Freezing one spin at a time: a lower bound for an acyclic C₁₂H₁₄ dianion in the Hubbard model

The neutral parent is C₁₂H₁₄, with the SMILES [CH2]C=CC(=CC(=C)C=C)C([CH2])=C. Its 12 carbons, numbered in that order, have one π orbital each, and the 11 bonds are 1–2–…–7, 8–9, 10–11, 4–10, 6–8 and 10–12. The Hamiltonian is H = −t Σ hᵢⱼ + U Σ nᵢ↑nᵢ↓, where hᵢⱼ = Σσ (c†ᵢσ cⱼσ + h.c.) hops along a bond. Here t = 1 and U = 1, so energies are in units of t.

We bound E₀, the lowest energy of this finite lattice model with 14 π electrons, from below using only 12×12 matrices.

Bounds are rounded outwards (lower ones down, upper ones up), unless marked “about”. Gaps and percentages come from the printed numbers.

The Hückel levels are ±2.181, ±1.760, ±1.414, ±0.899, ±0.579 and 0 (twice), so 14 free electrons close a shell below a gap of 0.579. Minimizing the one-body part and the interaction separately gives about −11.67. From above, the best determinant found gives −9.4961 and a Lanczos vector of spin 0 over 627,264 determinants gives E₀ ≤ −9.7202, a correlation energy of 0.2241.

Every multiplet has a state with seven electrons of each spin. Write H = H↑ + H↓, where H↑ has the up spins' one-body terms and half of the interaction. The down electrons don't move in H↑ (a Falicov–Kimball model), so its minimum is found by freezing them on seven atoms, raising those by 0.5, and filling the lowest seven levels. H↓ has the same minimum. There are 792 patterns, in 582 symmetry classes, and all were bounded in interval arithmetic in 0.05 s. These are the lowest eight and the highest two. A bond is cut if just one of its ends holds a frozen electron.

frozen on | equivalent patterns | bonds cut | moving electrons there | energy ≥
{2, 4, 5, 6, 8, 9, 10} | 1 | 6 | 3.26 | −5.1161
{2, 3, 4, 6, 8, 9, 10} | 1 | 6 | 3.26 | −5.1147
{1, 2, 4, 6, 8, 9, 10} | 1 | 7 | 3.30 | −5.1067
{2, 4, 6, 7, 8, 9, 10} | 1 | 7 | 3.31 | −5.1044
{2, 4, 5, 6, 7, 8, 10} | 1 | 6 | 3.29 | −5.0784
{1, 2, 3, 4, 6, 9, 10} | 1 | 7 | 3.31 | −5.0760
{2, 3, 4, 5, 6, 9, 10} | 1 | 6 | 3.31 | −5.0725
{2, 4, 6, 8, 9, 10, 11} | 2 | 7 | 3.31 | −5.0722
{1, 3, 4, 5, 7, 11, 12} | 1 | 7 | 4.21 | −4.6571
{1, 2, 3, 5, 7, 11, 12} | 1 | 6 | 4.22 | −4.6548

With {2, 4, 5, 6, 8, 9, 10} frozen, the filled levels are −1.809, −1.387, −1.186, −0.547, −0.322, 0 and 0.135, and the next is 0.851. Before rounding, the filled levels add up to the table's first energy, so E₀ ≥ 2×(−5.1161) = −10.2322. That closes 74% of the distance from −11.67 to the upper bound and leaves 228% of the correlation energy.

Nothing yet makes the frozen and the moving electrons share one density, as the two spins do at Sᶻ = 0 in any multiplet. Adding Σ wᵢ(nᵢ↑ − nᵢ↓) to H↑ and subtracting it from H↓ leaves H unchanged, and keeps the halves mirror images. A moving electron now pays wᵢ and a frozen one −wᵢ. The table gives mean densities per spin and atom for the pattern above, each rounded on its own, and tuned values of w, with w₁ = 0.

equivalent atoms | frozen | moving | trial state | w
1 | 0 | 0.73 | 0.60 | 0
2 | 1 | 0.41 | 0.52 | −0.06
3 | 0 | 0.70 | 0.62 | −0.01
4 | 1 | 0.45 | 0.52 | −0.07
5 | 1 | 0.57 | 0.62 | −0.01
6 | 1 | 0.44 | 0.52 | −0.06
7 | 0 | 0.73 | 0.60 | 0.01
8 | 1 | 0.51 | 0.50 | −0.06
9 | 1 | 0.46 | 0.51 | −0.05
10 | 1 | 0.43 | 0.54 | −0.06
11, 12 | 0 | 0.79 | 0.73 | 0.06

lowest patterns now | bonds cut | filled levels' sum ≥ | Σw over the pattern | energy ≥
{2, 3, 5, 7, 8, 10, 11} | 9 | −5.0228 | −0.13 | −4.8928
{1, 3, 5, 7, 8, 10, 11} | 10 | −4.9618 | −0.07 | −4.8918
{2, 5, 6, 7, 8, 10, 11} | 6 | −5.0706 | −0.18 | −4.8906
{1, 3, 5, 6, 9, 10, 11} | 9 | −5.0188 | −0.13 | −4.8888
{2, 4, 5, 7, 8, 10, 11} | 8 | −5.0788 | −0.19 | −4.8888
{2, 5, 7, 8, 9, 10, 11} | 8 | −5.0584 | −0.17 | −4.8884

So E₀ ≥ 2×(−4.8928) = −9.7856, and the gap shrinks by 87%, to 29% of the correlation energy. For other U and electron numbers N the same steps give:

U | N | a lowest pattern at w = 0 | bonds cut | E₀ ≥ | with tuned w | E₀ ≤ (determinant)
−4 | 14 | {1, 3, 5, 7, 8, 11, 12} | 10 | −35.110 | −34.821 | −32.818
0.5 | 14 | {2, 4, 5, 6, 8, 9, 10} | 6 | −11.905 | −11.656 | −11.578
2 | 14 | {2, 4, 5, 6, 8, 9, 10} | 6 | −7.131 | −6.414 | −5.388
4 | 14 | {2, 4, 5, 6, 8, 9, 10} | 6 | −1.658 | −0.818 | 1.322
8 | 14 | {3, 4, 5, 6, 7, 8, 10} | 4 | 7.702 | 8.567 | 11.259
16 | 14 | {3, 4, 5, 6, 7, 8, 10} | 4 | 24.392 | 25.191 | 27.867
1 | 12 | {1, 3, 5, 7, 8, 10} | 11 | −11.448 | −11.448 | −10.897
1 | 16 | {2, 3, 4, 5, 6, 8, 9, 10} | 4 | −7.840 | −7.308 | −7.060